A one-dimensional complex A₂B with contact forces

The real line holds two bosons A of mass 2 and charge −1 and one particle B of mass 3 and charge 4. H = Σpᵢ²/2mᵢ + Σgᵢⱼδ(xᵢ − xⱼ) over three pairs (ħ = 1), with the charges' products g(AA) = 1 and g(AB) = −4. Is A₂B stable, and where is the bottom E of its spectrum?

Decimal bounds, including those on the margin of stability, are rounded outwards (lower ones down, upper ones up). Percentages come from the printed bounds.

A pair of reduced mass μ has the cusp exp(−κ|x|), with κ = −μg: κ(AA) = −1 × 1 = −1 and κ(AB) = 4 × 6/5 = 24/5. So AB is bound at −½ × 24/5 × 4 = −48/5.

Hall–Post: the internal kinetic energy is the sum of the pairs' relative ones with weights (mᵢ + mⱼ)/7, and each weight divides that pair's energy. Dropping the AA repulsion leaves E ≥ −2 × (48/5)/(5/7) = −672/25 = −26.8800.

Barta: E is at least the least Hψ/ψ of any positive ψ. The product ψ of the three cusps cancels every δ, and decays in each gap at the rate a = Σκ of the pairs spanning it. With vᵢ = −∂ᵢ ln ψ/mᵢ, the two orderings up to reflection have
ordering | a | v | Hψ/ψ = −Σ½mv² | probability
AAB | 19/5, 48/5 | −19/10, −29/10, 16/5 | −361/100 − 841/100 − 384/25 = −1369/50 | 19/43
ABA | 19/5, 19/5 | −19/10, 0, 19/10 | −361/100 − 361/100 = −361/50 | 24/43
The least value, in AAB, proves E ≥ −1369/50 = −27.3800. The probabilities go as 1/Πa, halved for ABA with no separate mirror image, and averaging gives E ≤ −1387/86 ≤ −16.1279.

The v need not be a gradient. Squaring ∂ᵢ + mᵢvᵢ proves E ≥ −max Σ½mv² whenever the separation speeds of two neighbours, before and after their exchange, add up to at least −2g: −2 for AA and 8 for AB. The optimum rounds to this, with v reversed and negated in mirror images.
ordering | v | Σ½mv²
AAB | −1.43, −2.43, 2.58 | 17.9344
ABA | −2.99, 0, 2.99 | 17.8802
In AAB, for instance, AA has 2 × (−1) = −2 and AB has 5.01 + 2.99 = 8 with ABA. Hence E ≥ −17.9344.

For an upper bound, let the rate in a gap depend freely on the two groups that it separates: a = 4.6 for A–AB and 8.8 for B–A₂.
ordering | probability | v | Σ½mv² | contacts Σga
AAB | 0.5111 | −2.3, −2.1, 44/15 | 22.61 | 4.6 − 35.2 = −30.6
ABA | 0.4889 | −2.3, 0, 2.3 | 10.58 | −18.4 − 18.4 = −36.8
The unrounded entries give E ≤ −16.9041, and sums of 3, 8 and 24 such functions, with identical particles told apart and then symmetrized, give −17.1557, −17.2134 and −17.2250 (0.51 s).

Against E ≤ −17.2250, relative gaps are 56% for Hall–Post, 59% for Barta and 4.0% for the unrounded v, whose bound is −17.9132 (5 ms). Dropping the AA repulsion lowers that to −20.037. Uncertified, the optimum's multipliers (and the trial state) give probability 0.608 (0.545) to AAB and 0.392 (0.455) to ABA, while ⟨δ⟩ is 1.74 (2.21) for AA and 4.70 (4.58) for AB.

Thresholds are −48/5 for A + AB and 0 for B + A₂. So A₂B is stable, by at least 7.6250 and at most 8.3132, against A + AB.